An organic radical with 6 nuclei, in a field

An electron spin 1/2 has H = 400 Sᶻ + Σ A S·I (model values, MHz) with 4 × ¹H (I = 1/2, A = 50) and 2 × ¹H (I = 1/2, A = −4). Bound the lowest energy E at M = Sᶻ + Σ Iᶻ = 1/2 and 3/2.

Bounds are rounded outwards (lower ones down, upper ones up), and the pieces' minima and the coefficients in Hψ/ψ are rounded down. Gains and percentages come from the printed bounds.

A star of bonds has no sign problem, so by Perron–Frobenius each group's total spin K is maximal in the lowest state, K = (2, 1). Give each a piece A S·K + βSᶻ − μm, with m = Sᶻ + Kᶻ. These sum to H − μM if Σβ = 400 + μ, and then E ≥ μM + the sum of their minima. Their lower Breit–Rabi levels are −A/4 − μm − ½√(A²(K+½)² + 2Aβm + β²), or AK/2 ± β/2 − μm in the stretched states m = ±(K+½). With μ = 0, β = (400, 0) gives E ≥ −255.207 − 2.000 = −257.207 at every M.

Barta's bound is E ≥ min Hψ/ψ for any ψ > 0, with the off-diagonal elements made negative. View a group as 2K qubits with n up, and take ψ = Π zⁿ. To the diagonal energy, flip-flops add −Σ|A|z(2K − n)/2 with the electron up, and −Σ|A|n/(2z) with it down.

M = 1/2. The basis state Sᶻ = −1/2, Kᶻ = (2, −1) gives E ≤ −(400 + 50×2 + 4×1)/2 = −252. With μ = −21.6 the minima are:
  A = 50, β = 403.4, at m = 1/2: −12.5 + 10.8 − ½√(125² + 20170 + 403.4²) ≥ −224.482
  A = −4, β = −25, at m = −3/2 (stretched): −2 + 12.5 − 32.4 ≥ −21.900
So E ≥ −224.482 − 21.900 − 10.8 = −257.182. With z = (5.9, 1), Hψ/ψ is at least:
  electron up, Σn = 3: −442 + 172.5n₁, least at (1, 2): −269.5
  electron down, Σn = 4: −152 − 29.238n₁, least at (4, 0): −268.952
So E ≥ −269.5 by Barta. Diagonalizing 6 states certifies [−257.1671, −257.1670], with ⟨Kᶻ⟩ ≈ (1.99, −1.00).

M = 3/2. The basis state Sᶻ = −1/2, Kᶻ = (2, 0) gives E ≤ −(400 + 50×2)/2 = −250. With μ = 1.9 the minima are:
  A = 50, β = 378, at m = 3/2: −12.5 − 2.85 − ½√(125² + 56700 + 378²) ≥ −247.304
  A = −4, β = 23.9, at m = −1/2: 1 + 0.95 − ½√(6² + 95.6 + 23.9²) ≥ −11.306
So E ≥ −247.304 − 11.306 + 2.85 = −255.76. With z = (9.18, 128), Hψ/ψ is at least:
  electron up, Σn = 4: −1278 + 254.5n₁ + 254n₂, least at (2, 2): −261
  electron down, Σn = 5: −152 − 27.724n₁ + 1.984n₂, least at (4, 1): −260.912
So E ≥ −261 by Barta. Diagonalizing 5 states certifies [−255.2253, −255.2252], with ⟨Kᶻ⟩ ≈ (1.99, 0.0001).

Each bound's distance from the upper end of E's enclosure, relative to that end's gain below the basis state. The last two bounds optimize a log ψ that is quadratic in the n's:
M | gain | pieces | Barta | quadratic, lower | quadratic, upper
1/2 | 5.167 | 0.29% | 239% | −257.1671 (<0.01%) | −257.1670 (<0.01%)
3/2 | 5.2252 | 10% | 111% | −255.2253 (<0.01%) | −255.2252 (<0.01%)